Certified correlations of the spin-½ Ising–Heisenberg J₁–J₂ chain with off-diagonal exchange

Each site n ∈ ℤ has a spin Sₙ of length ½ (ħ = 1), and

H = Σₙ [SᶻₙSᶻₙ₊₁ + 0.75 Sₙ·Sₙ₊₂ + SᶻₙSˣₙ₊₁ + SˣₙSᶻₙ₊₁].

Bound the mean of O = SᶻₙSᶻₙ₊₁, averaged over n, in every ground state, and then other correlations.

Bounds are rounded outwards (lower ones down, upper ones up). Widths come from the printed bounds.

The spectrum of O runs from −0.25 to 0.25. A matrix-product state of bond dimension χ = 48 has energy at most U = −0.3707 per site. A ground state of H is a trial state for H + tΣₙO, so if that operator's energy is at least L(t), then t⟨O⟩ ≥ L(t) − U.

For t = 1, that operator is the sum of the translates of

K = 0.32 Sᶻ₁Sᶻ₂ + 0.68 Sᶻ₂Sᶻ₃ + 0.68 Sᶻ₃Sᶻ₄ + 0.32 Sᶻ₄Sᶻ₅ + 0.29 S₁·S₃ + 0.17 S₂·S₄ + 0.29 S₃·S₅ + 0.16 (Sᶻ₁Sˣ₂ + Sˣ₁Sᶻ₂) + 0.34 (Sᶻ₂Sˣ₃ + Sˣ₂Sᶻ₃) + 0.34 (Sᶻ₃Sˣ₄ + Sˣ₃Sᶻ₄) + 0.16 (Sᶻ₄Sˣ₅ + Sˣ₄Sᶻ₅).

The lowest of the 32 levels of K is −0.4535. So ⟨O⟩ ≥ (−0.454 + 0.3707)/1 ≥ −0.084.

For t = −2, take

K = −0.145 Sᶻ₁Sᶻ₂ − 0.355 Sᶻ₂Sᶻ₃ − 0.355 Sᶻ₃Sᶻ₄ − 0.145 Sᶻ₄Sᶻ₅ + 0.34 S₁·S₃ + 0.07 S₂·S₄ + 0.34 S₃·S₅ + 0.15 (Sᶻ₁Sˣ₂ + Sˣ₁Sᶻ₂) + 0.35 (Sᶻ₂Sˣ₃ + Sˣ₂Sᶻ₃) + 0.35 (Sᶻ₃Sˣ₄ + Sˣ₃Sᶻ₄) + 0.15 (Sᶻ₄Sˣ₅ + Sˣ₄Sᶻ₅).

The lowest of the 32 levels of K is −0.4150. So ⟨O⟩ ≤ (−0.415 + 0.3707)/(−2) ≤ 0.023.

Averaged over translations, any state's density matrix on S₁…S₆ has equal marginals on its first and last five spins. Minimizing the energy over all such matrices, at round values of t picked with hindsight from the optimization below, gives:

t | L(t) | ⟨O⟩
−5 | −0.873 | ≤ 0.101
−2 | −0.408 | ≤ 0.019
−1 | −0.397 | ≤ 0.027
0.5 | −0.423 | ≥ −0.105
1 | −0.448 | ≥ −0.078
2 | −0.641 | ≥ −0.136

With t optimized for each side, and shown rounded, the interval closes as follows. Each row rests on separate certificates, which are not printed. Widths are fractions of the operator's spectral range.

cluster | L(0) | best t (lower, upper) | ⟨O⟩ | width | time
S₁S₂S₃ | −0.563 | 1.65, −3.65 | −0.117 to 0.053 | 34% | 0.02 s
S₁…S₄ | −0.563 | 1.65, −3.65 | −0.117 to 0.053 | 34% | 0.03 s
S₁…S₅ | −0.409 | 1.17, −1.867 | −0.077 to 0.019 | 19% | 0.05 s
S₁…S₆ | −0.408 | 1.14, −1.799 | −0.076 to 0.018 | 19% | 0.2 s

Without any U, S₁…S₆ allows −0.25 to 0.25; with U = −0.239 (χ = 1), −0.189 to 0.070; with U = −0.32 (χ = 2), −0.120 to 0.042; with U = −0.357 (χ = 4), −0.088 to 0.026.

The same method bounds other means. The last two columns, from the density matrix that gives L(0) and from the trial state, are uncertified.

operator | spectral range | proved on S₁…S₆ | width | at L(0) | trial state
SᶻₙSᶻₙ₊₁ | 0.5 | −0.076 to 0.018 | 19% | −0.023 | −0.027
Sₙ·Sₙ₊₂ | 1 | −0.501 to −0.222 | 28% | −0.438 | −0.353
SᶻₙSˣₙ₊₁ + SˣₙSᶻₙ₊₁ | 1 | −0.161 to 0.012 | 17% | −0.056 | −0.079
SˣₙSˣₙ₊₁ | 0.5 | −0.043 to 0.057 | 20% | 0.005 | 0.012
SʸₙSʸₙ₊₁ | 0.5 | −0.032 to 0.085 | 23% | 0.019 | 0.034
SˣₙSˣₙ₊₂ | 0.5 | −0.205 to −0.060 | 29% | −0.145 | −0.117
SᶻₙSᶻₙ₊₂ | 0.5 | −0.201 to −0.041 | 32% | −0.137 | −0.109
SʸₙSʸₙ₊₂ | 0.5 | −0.212 to −0.075 | 27% | −0.156 | −0.127
SˣₙSˣₙ₊₃ | 0.5 | −0.081 to 0.070 | 30% | −0.005 | −0.009

The signs of ⟨SᶻₙSᶻₙ₊₁⟩, ⟨SᶻₙSˣₙ₊₁ + SˣₙSᶻₙ₊₁⟩, ⟨SˣₙSˣₙ₊₁⟩, ⟨SʸₙSʸₙ₊₁⟩ and ⟨SˣₙSˣₙ₊₃⟩ stay open.